Sobolev-type inequalities for a quartic-plus-sextic potential in two dimensions

(a) A particle in two dimensions has H = −∇² + V with V = r⁶ + r⁴/2 (ħ²/2m = 1). E₀ is its lowest energy with angular momentum ℓ = 1. Bound E₀ from below by integrals over the classically allowed region.
(b) As in (a), with V = 9r⁶ + r⁴/2.

Bounds are rounded outwards (lower ones down, upper ones up), and integrals are rounded up. Gaps and percentages come from the rounded numbers as printed.

(a) Writing ψ = re^(iθ)f(r) makes f a radial function in 4 dimensions, with ∇²f = f″ + 3f′/r and weight r³.

On the line, a well −v binds with energy at most κ², where κ^(2p − 1) = Cₚ∫vᵖ, C₁ = 1/2, C₂ = 3/16 and C₃ = 5/36 (Keller's sharp form of Sobolev's inequality). In the variable ln r, H ≥ μ says that the well r²(μ − V) binds with κ ≤ 1. V increases, so for μ = V(R) it is enough that Cₚ∫r^(2p − 1)(μ − V)ᵖ dr over (0, R) is at most 1.

With r = Rs, μ − V = a(1 − s⁶) + b(1 − s⁴), where a = R⁶ and b = R⁴/2. Let Iₚ = ∫r^(2p − 1)(μ − V)ᵖ over (0, R).

I₁ = R²(3a/8 + b/3) = 3R⁸/8 + R⁶/6. At R = 1.19, with each term rounded up, that is at most 1.509 + 0.474 = 1.983, within the allowed 2, so E₀ ≥ 1.19⁶ + (1/2)·1.19⁴ > 3.84.

I₂ = R⁴(9a²/80 + 27ab/140 + b²/12) = 9R¹⁶/80 + 27R¹⁴/280 + R¹²/48. At R = 1.23, with each term rounded up, that is at most 3.088 + 1.75 + 0.25 = 5.088, within the allowed 16/3, so E₀ ≥ 1.23⁶ + (1/2)·1.23⁴ > 4.60.

I₃ = R⁶(a³/24 + 139a²b/1320 + 5ab²/56 + 8b³/315) = R²⁴/24 + 139R²²/2640 + 5R²⁰/224 + R¹⁸/315. At R = 1.2, with each term rounded up, that is at most 3.313 + 2.907 + 0.856 + 0.085 = 7.161, within the allowed 36/5, so E₀ ≥ 1.2⁶ + (1/2)·1.2⁴ = 62856/15625 > 4.02.

Upper bound. The mean energy of any trial state is at least E₀. The state f = e^(−ar²/2) has ⟨rⁿ⁺²⟩/⟨rⁿ⟩ = (n + 4)/(2a), and kinetic energy 2a. So ⟨H⟩ = 2a + 24/a³ + 3/a², which has a minimum near a = 2.57, and a = 5/2 gives E₀ ≤ 5 + 192/125 + 12/25 = 877/125 < 7.02.

A more flexible state does better. Take f = (1 + 3r²/2)φ with φ = e^(−15r²/8), so that f′/φ = −45r³/8 − 3r/4. Averaging over the normalized φ², ⟨rⁿ⁺²⟩/⟨rⁿ⟩ = 2(n + 4)/15, so ⟨r²⟩ = 8/15, ⟨r⁴⟩ = 32/75, ⟨r⁶⟩ = 512/1125, ⟨r⁸⟩ = 2048/3375 and ⟨r¹⁰⟩ = 16384/16875. Then
  norm = ⟨9r⁴/4 + 3r² + 1⟩ = 24/25 + 8/5 + 1 = 89/25
  kinetic = ⟨2025r⁶/64 + 135r⁴/16 + 9r²/16⟩ = 72/5 + 18/5 + 3/10 = 183/10
  potential = ⟨9r¹⁰/4 + 33r⁸/8 + 5r⁶/2 + r⁴/2⟩ = 4096/1875 + 2816/1125 + 256/225 + 16/75 = 33968/5625
and E₀ ≤ (183/10 + 33968/5625)/(89/25) < 6.84.

So 4.60 ≤ E₀ ≤ 6.84, a gap of 33% of the height above the bottom of the well. Numerically (uncertified) E₀ ≈ 6.797. On the same scale the lower bounds 3.84, 4.60 and 4.02 miss it by 44%, 32% and 41%, and the upper bounds 7.02 and 6.84 by 3.3% and 0.63%.

(b) With r = Rs, μ − V = a(1 − s⁶) + b(1 − s⁴), where a = 9R⁶ and b = R⁴/2.

I₁ = R²(3a/8 + b/3) = 27R⁸/8 + R⁶/6. At R = 0.92, with each term rounded up, that is at most 1.733 + 0.102 = 1.835, within the allowed 2, so E₀ ≥ 9·0.92⁶ + (1/2)·0.92⁴ > 5.81.

I₂ = R⁴(9a²/80 + 27ab/140 + b²/12) = 729R¹⁶/80 + 243R¹⁴/280 + R¹²/48. At R = 0.96, with each term rounded up, that is at most 4.743 + 0.491 + 0.013 = 5.247, within the allowed 16/3, so E₀ ≥ 9·0.96⁶ + (1/2)·0.96⁴ > 7.46.

I₃ = R⁶(a³/24 + 139a²b/1320 + 5ab²/56 + 8b³/315) = 243R²⁴/8 + 3753R²²/880 + 45R²⁰/224 + R¹⁸/315. At R = 0.93, with each term rounded up, that is at most 5.323 + 0.865 + 0.048 + 0.001 = 6.237, within the allowed 36/5, so E₀ ≥ 9·0.93⁶ + (1/2)·0.93⁴ > 6.19.

Upper bound. The state f = e^(−ar²/2) has ⟨rⁿ⁺²⟩/⟨rⁿ⟩ = (n + 4)/(2a), and kinetic energy 2a. So ⟨H⟩ = 2a + 216/a³ + 3/a², which has a minimum near a = 4.28, and a = 4 gives E₀ ≤ 8 + 27/8 + 3/16 = 185/16 < 11.57.

A more flexible state does better. Take f = (1 + 2r²)φ with φ = e^(−3r²), so that f′/φ = −12r³ − 2r. Averaging over the normalized φ², ⟨rⁿ⁺²⟩/⟨rⁿ⟩ = (n + 4)/12, so ⟨r²⟩ = 1/3, ⟨r⁴⟩ = 1/6, ⟨r⁶⟩ = 1/9, ⟨r⁸⟩ = 5/54 and ⟨r¹⁰⟩ = 5/54. Then
  norm = ⟨4r⁴ + 4r² + 1⟩ = 2/3 + 4/3 + 1 = 3
  kinetic = ⟨144r⁶ + 48r⁴ + 4r²⟩ = 16 + 8 + 4/3 = 76/3
  potential = ⟨36r¹⁰ + 38r⁸ + 11r⁶ + r⁴/2⟩ = 10/3 + 95/27 + 11/9 + 1/12 = 881/108
and E₀ ≤ (76/3 + 881/108)/3 = 3617/324 < 11.17.

So 7.46 ≤ E₀ ≤ 11.17, a gap of 33% of the height above the bottom of the well. Numerically (uncertified) E₀ ≈ 11.083. On the same scale the lower bounds 5.81, 7.46 and 6.19 miss it by 48%, 33% and 44%, and the upper bounds 11.57 and 11.17 by 4.4% and 0.78%.